Raising a lower bound with many small moment matrices: one Se–Cl σ bond and two lone pairs of the molecule Cl[Se]Cl

The molecule Cl₂Se (SMILES Cl[Se]Cl, with its heavy atoms numbered from the left). It lies in the yz plane. Bond lengths in Å: Cl1–Se 2.14. We keep 6 electrons in 6 localized RHF/def2-SVP orbitals, and freeze the other 62. Filled in the mean field: 1 = σ(Cl1–Se), 2 = p(Cl1), 3 = px(Se). Empty: 4 = σ*(Cl1–Se), 5 = outer σ(Cl1–Se), 6 = outer d(Cl1). Outer orbitals lie beyond the valence shells.

Let a_p and b_p remove an up and a down electron from orbital p, and E_pq = a_p†a_q + b_p†b_q. Then H = Σ h_pq E_pq + ½ Σ (pq|rs) (E_pq E_rs − δ_qr E_ps) is defined by these rounded integrals, with h_pq = h_qp and (pq|rs) = (qp|rs) = (rs|pq). Any others are set to zero. That can drop small repulsion integrals, apart from their mean field, which we add to h. With that and the rounding, this H is only a model of the active space. Energies are in millihartree.
h11 = −2741, h22 = −2277, h33 = −1938, h44 = −1976, h55 = −1367, h66 = −1356, h12 = −2, h14 = −108, h15 = −175, h16 = 7, h25 = 12, h26 = 257, h45 = 59, h56 = −7
(11|11) = 547, (11|22) = 422, (11|33) = 325, (11|44) = 422, (11|55) = 384, (11|66) = 467, (22|22) = 520, (22|33) = 225, (22|44) = 343, (22|55) = 336, (22|66) = 517, (33|33) = 438, (33|44) = 336, (33|55) = 354, (33|66) = 233, (44|44) = 386, (44|55) = 352, (44|66) = 372, (55|55) = 361, (55|66) = 347, (66|66) = 565
(12|12) = 31, (13|13) = 14, (14|14) = 101, (15|15) = 40, (16|16) = 60, (24|24) = 15, (25|25) = 35, (26|26) = 88, (34|34) = 19, (35|35) = 57, (45|45) = 29, (46|46) = 37, (56|56) = 8
(11|14) = 46, (11|15) = 80, (11|16) = −7, (11|25) = −6, (11|26) = −94, (11|45) = −19, (11|56) = 5, (22|14) = 103, (22|15) = 11, (22|26) = −38, (22|45) = −41, (22|56) = 9, (33|14) = −70, (33|15) = 23, (33|26) = −33, (33|45) = 21, (33|56) = −7, (44|15) = 39, (44|26) = −51, (44|45) = −6, (55|15) = 27, (55|26) = −37, (66|14) = 121, (66|15) = 23, (66|24) = −5, (66|26) = −50, (66|45) = −40, (66|56) = 10
(12|16) = −35, (12|24) = 17, (12|25) = −17, (12|46) = −21, (13|34) = −14, (13|35) = −10, (14|15) = −5, (14|26) = −16, (14|45) = −12, (14|56) = 7, (15|26) = −26, (16|24) = −18, (16|25) = 24, (16|46) = 43, (24|25) = −11, (24|46) = −13, (25|46) = 21, (25|56) = −5, (26|45) = −7, (34|35) = 13, (46|56) = −5

E₀ is the lowest energy of this finite-basis H for 6 electrons with total spin 0. ⟨H⟩ is linear in the moments γ_pq = ⟨E_pq⟩ and Γ(pq|rs) = ⟨E_pq E_rs⟩ − δ_qr γ_ps, the spin-free one- and two-electron reduced density matrices (RDMs). As H is real, we can take the state to be real, with γ_pq = γ_qp and Γ(pq|rs) = Γ(rs|pq) = Γ(qp|sr). Minimizing ⟨H⟩ over all values of the moments that meet a chosen set of necessary conditions is a semidefinite program, and gives a lower bound (the variational 2-RDM method, or bootstrap).

Our operators are the excitations E_pq, the triplet excitations M_pq = √6 b_p†a_q, the singlet pairs S_pq = b_q a_p + b_p a_q, the triplet pairs T_pq = √6 a_q a_p, the hole pairs S† and T†, and c_p = √2 a_p and c†. The square roots only clear fractions. Averaging a state over all directions of its spin leaves γ and Γ unchanged, so we always do so, for trial states too. Then γ and Γ determine the averages of our operators' products. Normal ordering gives
⟨S_pq†S_rs⟩ = Γ(pr|qs) + Γ(ps|qr)
⟨T_pq†T_rs⟩ = Γ(pr|qs) − Γ(ps|qr)

The N-representability conditions that we impose are:
- Sum rules, two for the number of electrons and one for the total spin: Σ γ_pp = 6, Σ_r Γ(pq|rr) = 5γ_pq and Σ_r Γ(pr|rq) = −γ_pq.
- Box bounds: 0 ≤ γ_pp ≤ 2, 0 ≤ Γ(pp|qq) ≤ 4, and any other γ is within ±1 and Γ within ±2.
- ⟨A†A⟩ ≥ 0 for each single operator A above.
- The square O†O has ⟨O†O⟩ ≥ 0 for every real combination O of the operators in a chosen basis, so that their moment matrix ⟨A†B⟩ is positive semidefinite. It has a block for each type of operator, and the constant 1 counts as type E. Complete blocks give the P (S, T), Q (S†, T†) and G (E, M) conditions.

This H is small enough to diagonalize, so we do that first. To make a trial state, we take the main kets of the exact lowest state, and optimize and round their amplitudes. This trial state, which we don't normalize, gives an upper bound. In its kets, pq creates the singlet pair a_p†b_q† + a_q†b_p†, and pp creates a_p†b_p†.
ψ = 200|11 22 33⟩ − 18|22 33 44⟩ − 8|11 33 66⟩ − 7|11 22 44⟩ − 7|11 22 55⟩ − 4|11 33 55⟩ − 4|22 33 66⟩ − 3|11 22 45⟩ − 3|22 33 55⟩ + 2|11 33 45⟩ − 2|12 33 46⟩ + 2|15 26 33⟩ − 2|16 25 33⟩
Its energy is U ≈ −8631.096, and its correlation energy, counted from its first ket, is 22. The orbitals hold 1.98, 1.99, 1.99, 0.02, 0.01 and 0.01 electrons. By the gap we mean U minus the lower bound, and by a gain or loss a rise or fall of the lower bound. We also solve with complete blocks beforehand, and use that bound and E₀ to judge our progress and decide when to stop.

We start with these operators in the basis:
Complete blocks: E, M, S†, T†
The bound is then −8639.33.

Small matrices are cheaper than large ones, so instead of enlarging that basis we now choose small sets of operators of one type, and require each set's own moment matrix to be positive semidefinite. Sets may overlap. A step can start a new set, extend one, or merge two, and its cost is the number of new entries below the diagonal. At each step we look for moves that would rule out the current minimizer, and shortlist them by cheap estimates that use ψ. We try each candidate by solving again, and keep the one that gains most for its cost. Those that we show or work through are picked afterwards: the best of each sort of move, and a random sample of the others. Choices are made before rounding, and ties or very near ties are broken arbitrarily. Gains, losses and computed bounds follow from the rounded gaps, so a very small gain or loss shows as zero. Moments, matrix entries, weights and other diagnostics are each rounded from unrounded values, so they can disagree in the last digits, or show as zero when small. Numbers are computed in floating point unless they are called proved. Proved bounds are rounded outwards, and the windows between them come from the printed numbers, as do percentages. By the minimizer we mean the optimal moments, taken near their analytic centre if they aren't unique.

Step 1. The gap is 8.23. We try 14 candidates, and show 4.
The off-diagonal moments that lower the minimizer's energy most, relative to ψ, are Γ(14|22) = −0.018 (0.000 in ψ; coefficient 206 in ⟨H⟩, counting every term with this moment), Γ(35|35) = −0.12 (−0.07 in ψ; coefficient 57 in ⟨H⟩) and Γ(26|26) = −0.109 (−0.079 in ψ; coefficient 88 in ⟨H⟩).
candidate | a violated O | ⟨O†O⟩ | in ψ | cost | gain
start {S15, S26} | S26 − 0.9 S15 | −0.0049 | 0.0034 | 1 | 0.29
start {S16, S25} | S16 + S25 | −0.0064 | 0.0037 | 1 | 0.24
start {T14, T26} | T26 − 0.2 T14 | −0.0017 | 0.0032 | 1 | 0.14
start {T15, T26} | T26 + 0.5 T15 | −0.0061 | 0.0036 | 1 | 0.46
We start {T15, T26}.

The dual solution is a certificate: it writes ⟨H⟩ as the bound plus nonnegative terms, such as weighted squares. A term's slack is its value in ψ, so the slacks add up to the gap and show where the bound, or ψ, falls short. In a tight certificate, an operator's square can therefore have a large weight only if the operator nearly annihilates ψ. A certificate's split into squares isn't unique, so squares that we quote in different places can come from different splits.

Step 2. The gap is 7.77. We try 15 candidates, and show 6.
Slack in each block or other part of the certificate, leaving out any that rounds to zero: single operators 0.3, E 3.0, M 1.9, S† 1.6, T 0.5, T† 0.5.
Terms with most slack, taking at most one from each block: the square of S11† + 0.54 S22† + 0.34 S33† + 0.12 S44† + … with weight 109 has 1.1; the square of E16 + 0.6 E25 + 0.35 E46 + 0.55 + … with weight 158 has 0.9; the square of M11 + 0.77 M45 + 0.53 M55 + 0.37 M66 + … with weight 30 has 0.5.
The minimizer has Γ(12|46) = 0.0041 (0.0008 in ψ; coefficient −42 in ⟨H⟩) and Γ(16|42) = −0.0036 (−0.0010 in ψ; coefficient −36 in ⟨H⟩). For A = T26 and B = T14,
⟨A†A⟩ = Γ(22|66) − Γ(26|62) = 0.00173
⟨A†B⟩ = Γ(12|46) − Γ(16|42) = 0.00768, ⟨B†B⟩ = Γ(11|44) − Γ(14|41) = 0.0288
So O = A − 0.3B has ⟨O†O⟩ = −0.00029, against 0.0034 in ψ.
candidate | a violated O | ⟨O†O⟩ | in ψ | cost | gain
add T14 to {T15, T26} | T26 + 0.3 T15 − 0.2 T14 | −0.0018 | 0.0020 | 2 | 0.17
add T45 to {T15, T26} | T26 + 0.4 T15 + 0.1 T45 | −0.00021 | 0.0031 | 2 | 0.02
start {S22, S33, S55} | S55 + 0.06 S33 + 0.05 S22 | −0.011 | 0.0072 | 3 | 0.65
start {S33, S55} | S55 + 0.06 S33 | −0.00062 | 0.0051 | 1 | 0.01
start {T14, T26} | T26 − 0.3 T14 | −0.00029 | 0.0034 | 1 | 0.01
start {T16, T25} | T25 − 0.8 T16 | −0.0054 | 0.012 | 1 | 0.12
We start {S22, S33, S55}.

Step 3. The gap is 7.12. We try 18 candidates, and show 5.
candidate | a violated O | ⟨O†O⟩ | in ψ | cost | gain
add T14 to {T15, T26} | T26 − 0.3 T14 + 0.3 T15 | −0.0019 | 0.0019 | 2 | 0.16
start {S15, S26} | S15 − S26 | −0.0085 | 0.0040 | 1 | 0.16
start {S16, S25} | S25 + 0.9 S16 | −0.0033 | 0.0034 | 1 | 0.12
start {S33, S55, S66} | S55 − 0.7 S66 + 0.06 S33 | −0.0026 | 0.0029 | 3 | 0.00
start {T14, T26} | T26 − 0.3 T14 | −0.00078 | 0.0034 | 1 | 0.01
We start {S15, S26}.

Step 4. The gap is 6.96. We try 18 candidates, and show 8.
The minimizer has Γ(16|52) = 0.0043 (0.0026 in ψ; coefficient 48 in ⟨H⟩). For A = S26, B = S15 and C = S66,
⟨A†A⟩ = Γ(22|66) + Γ(26|62) = 0.00380
⟨A†B⟩ = Γ(12|56) + Γ(16|52) = 0.00420, ⟨B†B⟩ = Γ(11|55) + Γ(15|51) = 0.00465
⟨A†C⟩ = 2Γ(26|66) = −0.0006, ⟨B†C⟩ = 2Γ(16|56) = 0.0006, ⟨C†C⟩ = 2Γ(66|66) = 0.008
So O = A − 0.9B + 0.1C has ⟨O†O⟩ = −0.00014, against 0.0035 in ψ.
candidate | a violated O | ⟨O†O⟩ | in ψ | cost | gain
add S44 to {S15, S26} | S26 − 0.9 S15 − 0.1 S44 | −0.00047 | 0.0038 | 2 | 0.01
add S66 to {S15, S26} | S26 − 0.9 S15 + 0.1 S66 | −0.00014 | 0.0035 | 2 | 0.00
add T14 to {T15, T26} | T26 − 0.3 T14 + 0.3 T15 | −0.0019 | 0.0019 | 2 | 0.15
start {S11, S22, S66} | S66 + 0.05 S22 + 0.04 S11 | −0.0079 | 0.0021 | 3 | 0.26
start {S16, S24, S25} | S16 + S25 − 0.2 S24 | −0.0074 | 0.0028 | 3 | 0.32
start {S16, S25} | S25 + 0.9 S16 | −0.0055 | 0.0034 | 1 | 0.21
start {S22, S66} | S66 + 0.05 S22 | −0.0022 | 0.0021 | 1 | 0.02
start {S33, S44, S55} | S55 + 0.4 S44 + 0.07 S33 | −0.0041 | 0.014 | 3 | 0.02
We start {S16, S25}.

Step 5. The gap is 6.75. We try 18 candidates, and show 5.
candidate | a violated O | ⟨O†O⟩ | in ψ | cost | gain
add S44 to {S22, S33, S55} | S55 + 0.4 S44 + 0.08 S33 + 0.04 S22 | −0.010 | 0.016 | 3 | 0.15
add S45 to {S15, S26} | S26 − 0.9 S15 − 0.5 S45 | −0.0024 | 0.0037 | 2 | 0.05
add S46 to {S16, S25} | S16 + 0.9 S25 + 0.2 S46 | −0.00022 | 0.0034 | 2 | 0.01
add T14 to {T15, T26} | T26 − 0.3 T14 + 0.3 T15 | −0.0025 | 0.0019 | 2 | 0.16
start {S11, S22, S66} | S66 + 0.05 S22 + 0.04 S11 | −0.0087 | 0.0021 | 3 | 0.32
We start {S11, S22, S66}.

Step 6. The gap is 6.43. We try 18 candidates, and show 6.
candidate | a violated O | ⟨O†O⟩ | in ψ | cost | gain
merge {S22, S33, S55} and {S11, S22, S66} | S66 + 0.6 S55 + 0.06 S22 + 0.04 S11 | −0.010 | 0.0027 | 4 | 0.29
add S11 to {S22, S33, S55} | S55 + 0.06 S33 + 0.03 S22 + 0.02 S11 | −0.0019 | 0.0032 | 3 | 0.18
add S44 to {S22, S33, S55} | S55 + 0.3 S44 + 0.07 S33 + 0.03 S22 | −0.0065 | 0.010 | 3 | 0.13
add S44 to {S11, S22, S66} | S66 + 0.7 S44 + 0.1 S11 + 0.06 S22 | −0.027 | 0.0055 | 3 | 0.20
start {S11, S44, S66} | S66 + 0.8 S44 + 0.1 S11 | −0.015 | 0.010 | 3 | 0.04
start {S33, S45, S55} | S55 + 0.8 S45 + 0.08 S33 | −0.0017 | 0.0061 | 3 | 0.02
We merge {S22, S33, S55} and {S11, S22, S66}.

Step 7. The gap is 6.14. We try 18 candidates, and show 7.
candidate | a violated O | ⟨O†O⟩ | in ψ | cost | gain
merge {S15, S26} and {S11, S22, S33, S55, S66} | S66 + 0.7 S55 − 0.25 S15 + 0.064 S22 + 0.04 S11 + 0.03 S33 | −0.00027 | 0.0015 | 10 | 0.02
add S24 to {S16, S25} | S16 + 0.8 S25 − 0.2 S24 | −0.0015 | 0.0024 | 2 | 0.09
add S46 to {S16, S25} | S16 + 0.8 S25 + 0.4 S46 | −0.00056 | 0.0033 | 2 | 0.01
add S56 to {S16, S25} | S16 + 0.8 S25 + 0.3 S56 | −0.00011 | 0.0032 | 2 | 0.00
add S44 to {S11, S22, S33, S55, S66} | S66 + 0.7 S44 + 0.1 S11 + 0.06 S22 | −0.026 | 0.0055 | 5 | 0.57
start {S11, S44, S66} | S66 + 0.8 S44 + 0.1 S11 | −0.014 | 0.010 | 3 | 0.04
start {S33, S44, S55} | S55 + 0.3 S44 + 0.07 S33 | −0.0027 | 0.011 | 3 | 0.01
We add S44 to {S11, S22, S33, S55, S66}.

We stop here, because the gap meets our target of 5.69. We did try 18 more candidates, which would have gained up to 0.28, but we leave them out. We end with 4 sets and 18 entries, for which the bound is −8636.67 and the gap is 5.57:
set | loss if removed
S15, S26 | 0.37
S16, S25 | 0.27
S11, S22, S33, S44, S55, S66 | 1.80
T15, T26 | 0.19
Merging all the sets of each type would take 46 entries and leave a gap of 5.55.

Completing every block, which gives all of P, Q and G, would leave a gap of 4.83. Adding the T1 and T2 conditions as well, ⟨O†O + OO†⟩ ≥ 0 for every cubic O, would leave 0.651.

The sum-of-squares certificate for the conditions that we chose, rounded to rational numbers and verified in exact arithmetic, proves E₀ ≥ −8636.67. These are some of its main squares:
weight | operator | slack
308 | E26 − 0.23 E15 − 0.13 E11 + 0.33 + … | 0.4
190 | E16 + 0.62 E25 − 0.26 E21 − 0.24 E24 + … | 0.6
163 | E14 + 0.7 E66 + 0.59 E22 − 1.29 + … | 0.5
140 | S11† + 0.14 S22† − 0.12 S14† + 0.1 S44† + … | 0.2
111 | S55 + 0.15 S44 + 0.13 S66 + 0.06 S33 + … | 0.2
56 | M26 + 0.36 M15 − 0.34 M14 − 0.29 M66 + … | 0.1
Since E26 takes an electron from the nearly empty outer d(Cl1), it nearly annihilates ψ, and its square averages to only 0.0051 there.
Since E16 takes an electron from the nearly empty outer d(Cl1), it nearly annihilates ψ, and its square averages to only 0.0028 there.
To see why S11† and S44† go together, note that S11†|22 33 44⟩ = S44†|11 22 33⟩. These kets have amplitudes −18 and 200 in ψ, so they cancel in S11† + 0.09 S44†. Its square averages to 0.0026 in ψ, against 0.034 for S11† alone.

With the trial state, we have proved −8636.67 ≤ E₀ ≤ −8631.09, a window of 5.58, or 25% of ψ's correlation energy. Our earlier diagonalization gave E₀ ≈ −8631.72, so the lower bound is off by 4.95 and the upper by 0.63.